Weighted clusters for the SU(4) Heisenberg model on a partly bond-decorated lonsdaleite lattice, J = (1, 0.5)

SU(4) spins, each with four colours, sit on the infinite lonsdaleite lattice with an extra site on each bond of one kind. Its 3D cell has six sites (A1 to A4, B1, B2), and A2(−1,0,0) is A2 shifted by (−1,0,0) cells. Each cell's ten bonds form two symmetry classes:
class 1, J₁ = 1: A1–A2, A1–A2(−1,0,0), A1–A2(0,1,0), A3–A4, A3–A4(−1,0,0), A3–A4(0,1,0) (original bonds, making sheets)
class 2, J₂ = 0.5: A1–B2, A2–B1, A3–B2, A4–B1(0,0,1) (making three-site paths)
H = Σ J Pᵢⱼ counts each bond once. Pᵢⱼ swaps two sites' colours. Bound the ground-state energy per site, e.

Bounds are rounded outwards (lower ones down, upper ones up), and a tiny safety margin can shift even round values. Unless stated otherwise, gaps and percentages come from the printed numbers.

Let p₁, p₂ be the means of ⟨P⟩ over each class. Then e = p₁ + (1/3)p₂. The contents of Young diagrams with at most four rows show 3p₁ + p₂ ≥ −3 on a four-arm star (A1, A2, B2, A2(−1,0,0), A2(0,1,0)). Multiplying by 1/3 gives e ≥ −1.0000.

Any state bounds e from above. These repeat a unit along the given cell vectors, perhaps with commuting or disjoint gates on top, so that interval arithmetic can evaluate them on the infinite lattice.
optimized unit | repeated by | e ≤
six unentangled spins | (1,0,0) (0,1,0) (0,0,1) | 10⁻⁶
two 8-site and two 1-site clusters | (1,2,0) (1,1,−1) (1,−1,0) | −0.4908
two 8-site and two 1-site clusters joined by six 2-site gates | (1,2,0) (1,1,−1) (1,−1,0) | −0.5038

For Anderson's cluster bound, spread one cell's total couplings, 6 for p₁ and 2 for p₂, over the matching terms in a cluster, to make an operator W. Averaged over its symmetry copies, ⟨W⟩ = 6e in the ground state, so e ≥ λ/6 for its lowest eigenvalue λ. The weights can be tuned, and other terms added with weights that cancel over equivalent places, since neither changes that average. These are five of 30 clusters tried with tuned weights, each the best trade-off of bound and simplicity in its size range, except IV, picked as a weaker contrast:
I, A1 with its four neighbours: A1, B2, A2, A2(−1,0,0), A2(0,1,0)
II, a class-1 bond with five of its six neighbours: A1, A2, B1, A1(1,0,0), A1(0,−1,0), A2(−1,0,0), A2(0,1,0)
III, a class-1 bond with five of its six neighbours and one further site: A1, A2, B1, A1(1,0,0), A1(0,−1,0), A2(−1,0,0), A2(0,1,0), A4(0,0,−1)
IV, A1 with its four neighbours and three further sites: A1, B2, A2, A2(−1,0,0), A2(0,1,0), B1, B1(−1,0,0), B1(0,1,0)
V, a class-1 bond with its six neighbours and two further sites: A1, A2, B1, B2, A1(1,0,0), A1(0,−1,0), A2(−1,0,0), A2(0,1,0), B1(−1,0,0), B1(0,1,0)

The table has certified lower bounds on e, with the number of free weights in brackets. The gap is from a row's best bound to the best trial state's energy, relative to 0.8371, that state's depth below the infinite-temperature energy 1/3.
cluster | sites | bonds by class | equal weights | tuned weights | added pair terms | added three-site terms | gap | seconds
I | 5 | 3+1 | −1.0001 | none free | none free | none free | 59% | <0.1
II | 7 | 5+1 | −1.1111 | −0.9655 (2) | −0.9402 (6) | −0.9262 (15) | 50% | 0.6
III | 8 | 5+2 | −1.0343 | −0.9092 (3) | −0.8709 (8) | −0.8660 (20) | 43% | 1
IV | 8 | 3+4 | −0.9935 | −0.9702 (1) | −0.9701 (2) | −0.9701 (4) | 56% | 0.6
V | 10 | 5+4 | −0.9944 | −0.8812 (4) | −0.8102 (16) | not run | 37% | 6
On V, tuned weights close 23% of the gap from −0.9944 and added pair terms 14%. The 7 sites of II beat the 8 of IV by 0.0439.

Number the sites of V from 1 to 10. Each row's terms share its weight evenly.
for | terms | equal weight | mean in a ground state of that W | tuned weight
p₁ | 1–2 | 1.2 | −0.123 | 2.66
p₁ | 1–7, 1–8 | 2.4 | −0.874 | 2.37
p₁ | 2–5, 2–6 | 2.4 | −0.964 | 0.97
p₂ | 1–4 | 0.5 | −0.453 | 0.73
p₂ | 2–3 | 0.5 | −0.918 | 0.54
p₂ | 7–9, 8–10 | 1 | −0.722 | 0.73
Equal weights let p₁ be −0.964 on 2–5 but −0.123 on the equivalent 1–2. Tuning gives these two terms the weights 0.49 and 2.7, and both means become −0.653 in a mixture of the tuned W's lowest states. For the Young diagrams [3,3,2,2], [4,2,2,2], [5,3,1,1], [4,3,2,1], [6,2,1,1], W's lowest levels are −5.2868, −5.2733, −5.1775, −5.1731, −5.1651, and no other sector goes below the least of them. With these rounded weights, interval Cholesky factorization proves W ≥ −5.2868, so e ≥ −0.8812.

That optimum still tells apart operators that the lattice makes equivalent. Added terms equalize the sets (a), (b) and (c) in turn, each the best of up to four tried, using ten of the twelve further free weights.
set | added terms | mean just before its turn | weight
(a) | P on 1–3 | 0.237 | 0.308
(a) | P on 1–9, 1–10 | 0.087 | 0.367
(a) | P on 2–4 | 0.303 | −0.171
(a) | P on 3–5, 3–6 | −0.999 | −0.057
(a) | P on 4–7, 4–8 | −0.746 | −0.447
(b) | P on 1–5, 1–6 | 0.037 | 0.7
(b) | P on 2–7, 2–8 | −0.0001 | −0.399
(b) | P on 5–6 | −1.000 | −0.044
(b) | P on 7–8 | −0.735 | −0.257
(c) | P on 2–9, 2–10 | 0.216 | −0.027
(c) | P on 3–7, 3–8 | 0.316 | 0.007
(c) | P on 4–5, 4–6 | 0.310 | 0
(c) | P on 7–10, 8–9 | 0.421 | 0.02
The six earlier weights are now 1.835, 3.325, 0.84, 1.41, 0.356, 0.234. With this rounding, W ≥ −4.8628, so e ≥ −0.8105, a gain of 0.0707. With unrounded weights, the three steps bring 69.7%, 29.8% and 0.5% of the gain. The table's −0.8102 comes from a separate certificate, with all 16 free weights tuned to seven decimals.

The best lower bound is the table's entry for V with added pair terms, whose certificate isn't printed. So −0.8102 ≤ e ≤ −0.5038, which is 0.5038 to 0.8102 below the unentangled state's 0.
uncertified mean | optimum of cluster V | best trial state | difference × coefficient in e
p₁ | −0.6385 | −0.4337 | 0.2048
p₂ | −0.5150 | −0.2107 | 0.1014
The last column adds up to 0.3062, which differs from cluster V's gap of 0.3064 owing to rounding.

Retuning cluster III, without added terms, at other values of J₂ gives these bounds, beside its uncertified means:
J₂ | e ≥ | p₁ | p₂
−0.1 | −0.8131 | −0.77 | 0.58
0.1 | −0.7732 | −0.77 | −0.07
0.3 | −0.8268 | −0.71 | −0.57
0.7 | −1.0005 | −0.67 | −0.71
0.9 | −1.0987 | −0.64 | −0.76
1.3 | −1.3098 | −0.60 | −0.82
Used as a trial state at another J₂, the original ground state has energy e + ((2/3)p₂)(J₂ − 0.5), which can't be below that row's bound. Since e ≤ −0.5038, J₂ = −0.1 gives p₂ ≤ (−0.8131 + 0.5038)/(−0.4) ≤ 0.774.